NH₃⁹⁺ as a chain with a short middle bond, lowest π state: a two-sided bound from Temple's inequality, with the next level bounded by Sturmians

An electron moves around these fixed nuclei, with positions (x, y, z) in bohr:
  1: charge 7 at (0, 0, −0.02)
  2: charge 1 at (0, 0, 1.28)
  3: charge 1 at (0, 0, 2.28)
  4: charge 1 at (0, 0, 3.58)
E is the lowest level that is odd in x. In atomic units, without the constant repulsion between the nuclei, H = −∇²/2 + V, where V is the sum over the nuclei of −(charge)/(distance from the nucleus). The lowest such state is χ = x times a positive function, as it has no nodes beyond those that its symmetry forces. Since ∇²χ = 0, ∇²(χf) = χΔf, where Δf = ∇²f + 2∇χ·∇f/χ.
A variational calculation with many Gaussians gives E ≈ −7.556 (computed). It guides the search, but the proof does not rely on it. The task is to bound E from both sides, without a basis set. Proved bounds are rounded outwards at each step, and the window comes from the printed bounds.

Let E₁ be the next level among states that are odd in x and even in y, as the lowest one is. On these states (H − E)(H − E₁) ≥ 0, as no level lies between. For a trial state with mean ⟨H⟩ < E₁ and variance σ² = ⟨H²⟩ − ⟨H⟩², that gives
  ⟨H⟩ − σ²/(E₁ − ⟨H⟩) ≤ E ≤ ⟨H⟩ (Temple's inequality).
E₁ may be replaced by a proved lower bound that is still above ⟨H⟩, but not by a variational estimate, which is too high. So first bound E₁ from below.

Let T = (k² − ∇²)/2. By the Birman–Schwinger principle, H has as many levels below −k²/2 as −kT⁻¹V has eigenvalues above k. For one nucleus of charge Z, that operator's eigenvalues are Z/n, and its eigenfunctions are the Sturmians of shell n, which are hydrogen-like orbitals that all have the exponent k. Keep the shells n ≤ N on each nucleus, and raise its other eigenvalues to Z/(N + 1). In the inner product ⟨f|T|g⟩, that gives
  −kT⁻¹V ≤ C + F,
where the number C is the sum of Z/(N + 1) over the nuclei, and F is the sum of Z(1/n − 1/(N + 1)) times the projection on each shell that is kept. F has finite rank, so its eigenvalues are those of a small matrix of the Sturmians' overlaps. These are polynomials times exponentials, such as (1 + kR) exp(−kR) for two 1s Sturmians a distance R apart. If C plus F's second largest eigenvalue on these states is at most k, then E₁ ≥ −k²/2. Here are the smallest such k, rounded up, as shells are added:
  N | size of the matrix | C | k | F's two largest eigenvalues | −k²/2, rounded down
  2 | 4 | 3.333 | 3.55 | 1.170, 0.213 | −6.4
  3 | 12 | 2.500 | 3.19 | 1.775, 0.681 | −5.1
At k = 3.19, the condition was verified in interval arithmetic, which proves E₁ ≥ −5.1.

Terms that are alike share a coefficient, and are written as sums:
  Σ is over all the nuclei
  Σ_A is over nucleus 1
  Σ_B is over nucleus 2
  Σ_K is over the pair (2, 3), 1.0 apart
  Σ_L is over the pair (1, 2), 1.3 apart
Inside a sum, a is the electron's distance from the first nucleus and b from the second. So |∇a| = 1 and Δa = 4/a, and c = ∇a·∇b is the cosine of the angle between the directions to the two nuclei. Also r² = x² + y² + z².

Now take ψ = χP, with P a combination of Slater-like functions, so that Hψ = χ(VP − ΔP/2). The variance is the mean square of Hψ/ψ − ⟨H⟩, the deviation of the local energy. The tables of regions show where that is large, but do not steer the search. Each round scans a fixed list of functions, with exponents and constants sized from the variational calculation, skipping any that are nearly combinations of those in use. Of the candidates that do not raise ⟨H⟩ too far, it keeps the one that gives the least σ². The others shown are sampled afterwards, favouring a low σ² or ⟨H⟩ but leaving out near-ties with the one kept. These rounds are only computed, and the last state is then treated rigorously.

Using the computed E, draw an exponent at random near 0.9√(−2E), and round it. Start with equal orbitals on all the nuclei, P = Σ(exp(−3.7a)).
Then ⟨H⟩ ≈ −2.64 and σ² ≈ 37. As ⟨H⟩ is above −5.1, this gives no lower bound yet.

Round 1. The variance comes from these regions:
  region | probability | share of σ² | mean deviation there
  within 0.3 of nucleus 1 | 1% | 1% | −4.4
  within 0.3 of nucleus 2 | 2% | 15% | 16
  within 0.3 of nucleus 3 | 2% | 18% | 18
  within 0.3 of nucleus 4 | 1% | 22% | 21
  in between | 79% | 38% | −0.3
  over 1 from every nucleus | 15% | 6% | −3.7
Some of the candidates have these Laplacians:
  f = Σ_A(exp(−3.7a)), Δf = Σ_A((13.69 − 14.8/a) exp(−3.7a)).
  f = Σ_L(ab exp(−1.85a − 1.85b)), Δf = Σ_L((4a/b + 4b/a − 3.7a(3 + c) − 3.7b(3 + c) + 2c + 6.845ab(1 + c)) exp(−1.85a − 1.85b)).
  f = Σ_L(exp(−3.7a)/(0.5 + b)), Δf = Σ_L((−14.8/(a(0.5 + b)) + 13.69/(0.5 + b) − 4/(b(0.5 + b)²) + 7.4c/(0.5 + b)² + 2/(0.5 + b)³) exp(−3.7a)).
  f = Σ_B(exp(−3.7a)/(2 + a)), Δf = Σ_B((−14.8/(a(2 + a)) + 13.69/(2 + a) − 4/(a(2 + a)²) + 7.4/(2 + a)² + 2/(2 + a)³) exp(−3.7a)).
  f = Σ_L(exp(−3.7a)/(2 + b)), Δf = Σ_L((−14.8/(a(2 + b)) + 13.69/(2 + b) − 4/(b(2 + b)²) + 7.4c/(2 + b)² + 2/(2 + b)³) exp(−3.7a)).
With the coefficients that minimize σ² for each of the 90 candidates, the results include:
  function | its coefficient | ⟨H⟩ | σ²
  Σ_A(exp(−3.7a)) | 500 | −7.526 | 0.218
  Σ_L(ab exp(−1.85a − 1.85b)) | 73 | −5.579 | 3.46
  Σ_L(exp(−3.7a)/(0.5 + b)) | 820 | −7.435 | 1.07
  Σ_B(exp(−3.7a)/(2 + a)) | −0.62 | −2.638 | 36.2
  Σ_L(exp(−3.7a)/(2 + b)) | 1400 | −7.511 | 0.393
Keep Σ_A(exp(−3.7a)). Rounded, P = Σ(exp(−3.7a)) + 500 Σ_A(exp(−3.7a)).
Then ⟨H⟩ ≈ −7.526 and σ² ≈ 0.22. Temple's correction is about 0.22/2.4 ≈ 0.092.

Round 2. The variance comes from these regions:
  region | probability | share of σ² | mean deviation there
  within 0.3 of nucleus 1 | 7% | 50% | 1.0
  over 1 from every nucleus | 13% | 7% | −0.23
  elsewhere | 80% | 43% | −0.06
Some of the candidates have these Laplacians:
  f = z² exp(−3.7√(1 + r²))/(1 + r²), Δf = (2/(1 + r²) − 33.3z²/((1 + r²)√(1 + r²)) − 18z²/(1 + r²)² + 13.69r²z²/(1 + r²)² + 18.5r²z²/((1 + r²)²√(1 + r²)) + 8r²z²/(1 + r²)³) exp(−3.7√(1 + r²)).
  f = exp(−3.7√(0.3 + r²)), Δf = (13.69r²/(0.3 + r²) + 3.7r²/((0.3 + r²)√(0.3 + r²)) − 18.5/√(0.3 + r²)) exp(−3.7√(0.3 + r²)).
  f = Σ_K(exp(−3.7a)/(2 + b)), Δf = Σ_K((−14.8/(a(2 + b)) + 13.69/(2 + b) − 4/(b(2 + b)²) + 7.4c/(2 + b)² + 2/(2 + b)³) exp(−3.7a)).
  f = Σ_K(a exp(−3.7b)), Δf = Σ_K((4/a − 14.8a/b + 13.69a − 7.4c) exp(−3.7b)).
  f = Σ_L(ab exp(−3a − 3b)), Δf = Σ_L((4a/b + 4b/a − 6a(3 + c) − 6b(3 + c) + 2c + 18ab(1 + c)) exp(−3a − 3b)).
  f = exp(−3.7√(1 + r²)), Δf = (13.69r²/(1 + r²) + 3.7r²/((1 + r²)√(1 + r²)) − 18.5/√(1 + r²)) exp(−3.7√(1 + r²)).
  f = Σ_L((a − b)² exp(−1.85a − 1.85b)), Δf = Σ_L((8(a − b)/a − 7.4(a − b)²/a − 8(a − b)/b − 7.4(a − b)²/b + 4(1 − c) + 6.845(1 + c)(a − b)²) exp(−1.85a − 1.85b)).
With the coefficients that minimize σ² for each of the 89 candidates, the results include:
  function | its coefficient | ⟨H⟩ | σ²
  z² exp(−3.7√(1 + r²))/(1 + r²) | 860 | −7.5317 | 0.192
  exp(−3.7√(0.3 + r²)) | 170 | −7.5415 | 0.0617
  Σ_K(exp(−3.7a)/(2 + b)) | 46 | −7.5275 | 0.215
  Σ_K(a exp(−3.7b)) | no gain (meaning under about 1%)
  Σ_L(ab exp(−3a − 3b)) | 2600 | −7.5495 | 0.0801
  exp(−3.7√(1 + r²)) | 520 | −7.5407 | 0.0737
  Σ_L((a − b)² exp(−1.85a − 1.85b)) | no gain
Keep exp(−3.7√(0.3 + r²)). Rounded, P = Σ(exp(−3.7a)) + 400 Σ_A(exp(−3.7a)) + 170 exp(−3.7√(0.3 + r²)).
Then ⟨H⟩ ≈ −7.542 and σ² ≈ 0.063. Temple's correction is about 0.063/2.4 ≈ 0.026.

Round 3. The variance comes from these regions:
  region | probability | share of σ² | mean deviation there
  within 0.3 of nucleus 1 | 6% | 4% | −0.16
  over 1 from every nucleus | 15% | 13% | −0.03
  elsewhere | 79% | 83% | 0.02
Some of the candidates have these Laplacians:
  f = Σ_L((b² − a²) exp(−10b)), Δf = Σ_L((40a²/b − 80b − 100a² + 40ac + 100b²) exp(−10b)).
  f = z exp(−3.7√(1 + r²))/(1 + r²), Δf = (−25.9z/((1 + r²)√(1 + r²)) − 14z/(1 + r²)² + 13.69r²z/(1 + r²)² + 18.5r²z/((1 + r²)²√(1 + r²)) + 8r²z/(1 + r²)³) exp(−3.7√(1 + r²)).
  f = Σ_B(a exp(−10a)), Δf = Σ_B((4/a − 60 + 100a) exp(−10a)).
With the coefficients that minimize σ² for each of the 87 candidates, the results include:
  function | its coefficient | ⟨H⟩ | σ²
  Σ_L((b² − a²) exp(−10b)) | no gain
  Σ_L(ab exp(−3a − 3b)) | 1200 | −7.5522 | 0.0248
  Σ_K(a exp(−3.7b)) | no gain
  z exp(−3.7√(1 + r²))/(1 + r²) | 730 | −7.5529 | 0.0205
  Σ_B(a exp(−10a)) | no gain
Keep z exp(−3.7√(1 + r²))/(1 + r²). Rounded, P = Σ(exp(−3.7a)) + 430 Σ_A(exp(−3.7a)) + 170 exp(−3.7√(0.3 + r²)) + 700z exp(−3.7√(1 + r²))/(1 + r²).
Then ⟨H⟩ ≈ −7.5529 and σ² ≈ 0.021. Temple's correction is about 0.021/2.5 ≈ 0.0084.
In one more round, the best candidate needs very large coefficients, so stop here.

For the last state kept, integration with interval arithmetic on boxes, with separate bounds at the nuclei and far away, gives −7.55333 ≤ ⟨H⟩ ≤ −7.55238 and σ² ≤ 0.0208. Temple's correction is at most 0.0208/2.45 ≤ 0.00849, which proves −7.56182 ≤ E ≤ −7.55238, a window of 0.0094.